Solvable potentials from below for a well between two plateaus

(a) A particle on the line has H = −d²/dx² + V with V = 20 tanh⁴x − (1/4) tanh x (ħ²/2m = 1). E₀ < E₁ < … are its levels. Bound the first levels from below, each by its own solvable potential, and enclose the spacing E₁ − E₀.
(b) As in (a), with V = 20 tanh⁴x − 2 tanh x.

Bounds are rounded outwards (lower ones down, upper ones up). Percentages and bounds on E₁ − E₀ come from the rounded numbers as printed.

(a) Put t = tanh x ∈ (−1, 1), so that t′ = 1 − t² and V = 20t⁴ − t/4, which tends to 81/4 on the left and 79/4 on the right.

By the min–max principle, V ≥ V₀ + C everywhere puts each level at least C above the matching level of V₀. The best V₀ can differ for each n.

Level n = 0. The Rosen–Morse potential V₀ = 35t²/4 − t/4 has levels eₙ = 35/4 − (5/2 − n)² − (1/64)/(5/2 − n)² while 5/2 − n > √2/4, and a continuum from 17/2. Since
  V − V₀ + 1 = 20t⁴ − 35t²/4 + 1 = 20(t² − 7/32)² + 11/256 ≥ 0
min–max gives E₀ ≥ 999/400 − 1 = 599/400.

Level n = 1. The Rosen–Morse potential V₀ = 63t²/4 − 7t/20 has levels eₙ = 63/4 − (7/2 − n)² − (49/1600)/(7/2 − n)² while 7/2 − n > √70/20, and a continuum from 77/5. Since
  V − V₀ + 13/4 = 20t⁴ − 63t²/4 + t/10 + 13/4 = 20(t² − 2/5)² + (1/4)(t + 1/5)² + 1/25 ≥ 0
min–max gives E₁ ≥ 94951/10000 − 13/4 = 62451/10000.

Level n = 2. The Rosen–Morse potential V₀ = 357t²/16 has levels eₙ = 357/16 − (17/4 − n)² while 17/4 − n > 0, and a continuum from 357/16. Since
  V − V₀ + 411/64 = 20t⁴ − 357t²/16 − t/4 + 411/64 = (t − 3/4)²[20(t + 3/4)² + 1/6] + t²/48 ≥ 0
min–max gives E₂ ≥ 69/4 − 411/64 = 693/64.

Upper bounds. The eigenvalues of H on any two-dimensional subspace, its Ritz values, lie above E₀ and E₁ in turn. Take φ = (sech x)^(5/2) and the orthogonal χ = tφ. Matrix elements are taken as (g, Hh) = ∫(g′h′ + Vgh). Averaging over the normalized φ², (n + 5)⟨tⁿ⁺¹⟩ = n⟨tⁿ⁻¹⟩, so ⟨t⟩ = 0, ⟨t²⟩ = 1/6, ⟨t³⟩ = 0, ⟨t⁴⟩ = 1/16, ⟨t⁵⟩ = 0 and ⟨t⁶⟩ = 1/32. Then
  (φ, Hφ) = ⟨20t⁴ + 25t²/4 − t/4⟩ = 5/4 + 25/24 = 55/24
  (φ, Hχ) = ⟨20t⁵ + 35t³/4 − t²/4 − 5t/2⟩ = −1/24
  (χ, Hχ) = ⟨20t⁶ + 49t⁴/4 − t³/4 − 7t² + 1⟩ = 5/8 + 49/64 − 7/6 + 1 = 235/192
  ‖χ‖² = ⟨t²⟩ = 1/6
The Ritz values solve (E − 55/24)(E − 235/32) = 1/96, so E₀ ≤ 925/192 − √((485/192)² + 1/96) < 2.29 and E₁ ≤ 925/192 + √((485/192)² + 1/96) < 7.35.

So 1.49 ≤ E₀ ≤ 2.29 and 6.24 ≤ E₁ ≤ 7.35, which gives 3.95 ≤ E₁ − E₀ ≤ 5.86. Numerically (not certified) the levels are 2.211, 7.275 and 12.447, so the lower bounds 1.49, 6.24 and 10.82 miss by 14%, 20% and 32% of the first spacing.

(b) Put t = tanh x ∈ (−1, 1), so that t′ = 1 − t² and V = 20t⁴ − 2t, which tends to 22 on the left and 18 on the right.

Level n = 0. The Rosen–Morse potential V₀ = 6t² − 2t has levels eₙ = 6 − (2 − n)² − 1/(2 − n)² while 2 − n > 1, and a continuum from 4. Since
  V − V₀ + 9/20 = 20t⁴ − 6t² + 9/20 = 20(t² − 3/20)² ≥ 0
min–max gives E₀ ≥ 7/4 − 9/20 = 13/10.

Level n = 1. The Rosen–Morse potential V₀ = 63t²/4 − 7t/4 has levels eₙ = 63/4 − (7/2 − n)² − (49/64)/(7/2 − n)² while 7/2 − n > √14/4, and a continuum from 14. Since
  V − V₀ + 49/15 = 20t⁴ − 63t²/4 − t/4 + 49/15 = 20(t² − 2/5)² + (1/4)(t − 1/2)² + 1/240 ≥ 0
min–max gives E₁ ≥ 3751/400 − 49/15 = 7333/1200.

Level n = 2. The Rosen–Morse potential V₀ = 20t² − 2t has levels eₙ = 20 − (4 − n)² − 1/(4 − n)² while 4 − n > 1, and a continuum from 18. Since
  V − V₀ + 5 = 20t⁴ − 20t² + 5 = 20(t² − 1/2)² ≥ 0
min–max gives E₂ ≥ 63/4 − 5 = 43/4.

Upper bounds. Take φ = e^(x/4) (sech x)^(5/2) and the orthogonal χ = (t − 1/10)φ. Averaging over the normalized φ², (n + 5)⟨tⁿ⁺¹⟩ = n⟨tⁿ⁻¹⟩ + (1/2)⟨tⁿ⟩, so ⟨t⟩ = 1/10, ⟨t²⟩ = 7/40, ⟨t³⟩ = 23/560, ⟨t⁴⟩ = 611/8960, ⟨t⁵⟩ = 79/3584 and ⟨t⁶⟩ = 2523/71680. Then
  (φ, Hφ) = ⟨20t⁴ + 25t²/4 − 13t/4 + 1/16⟩ = 611/448 + 35/32 − 13/40 + 1/16 = 4917/2240
  (φ, Hχ) = ⟨20t⁵ − 2t⁴ + 35t³/4 − 33t²/8 − 169t/80 + 39/160⟩ = 395/896 − 611/4480 + 23/64 − 231/320 − 169/800 + 39/160 = −143/5600
  (χ, Hχ) = ⟨20t⁶ − 4t⁵ + 249t⁴/20 − 11t³/2 − 247t²/40 + 191t/200 + 1521/1600⟩ = 2523/3584 − 79/896 + 152139/179200 − 253/1120 − 1729/1600 + 191/2000 + 1521/1600 = 1079133/896000
  ‖χ‖² = ⟨t² − t/5 + 1/100⟩ = 7/40 − 1/50 + 1/100 = 33/200
The Ritz values solve (E − 4917/2240)(E − 32701/4480) = 1859/470400, so E₀ ≤ 8507/1792 − √((22867/8960)² + 1859/470400) < 2.20 and E₁ ≤ 8507/1792 + √((22867/8960)² + 1859/470400) < 7.31.

So 1.30 ≤ E₀ ≤ 2.20 and 6.11 ≤ E₁ ≤ 7.31, which gives 3.91 ≤ E₁ − E₀ ≤ 6.01. Numerically (not certified) the levels are 2.099, 7.226 and 12.324, so the lower bounds 1.30, 6.11 and 10.75 miss by 16%, 22% and 31% of the first spacing.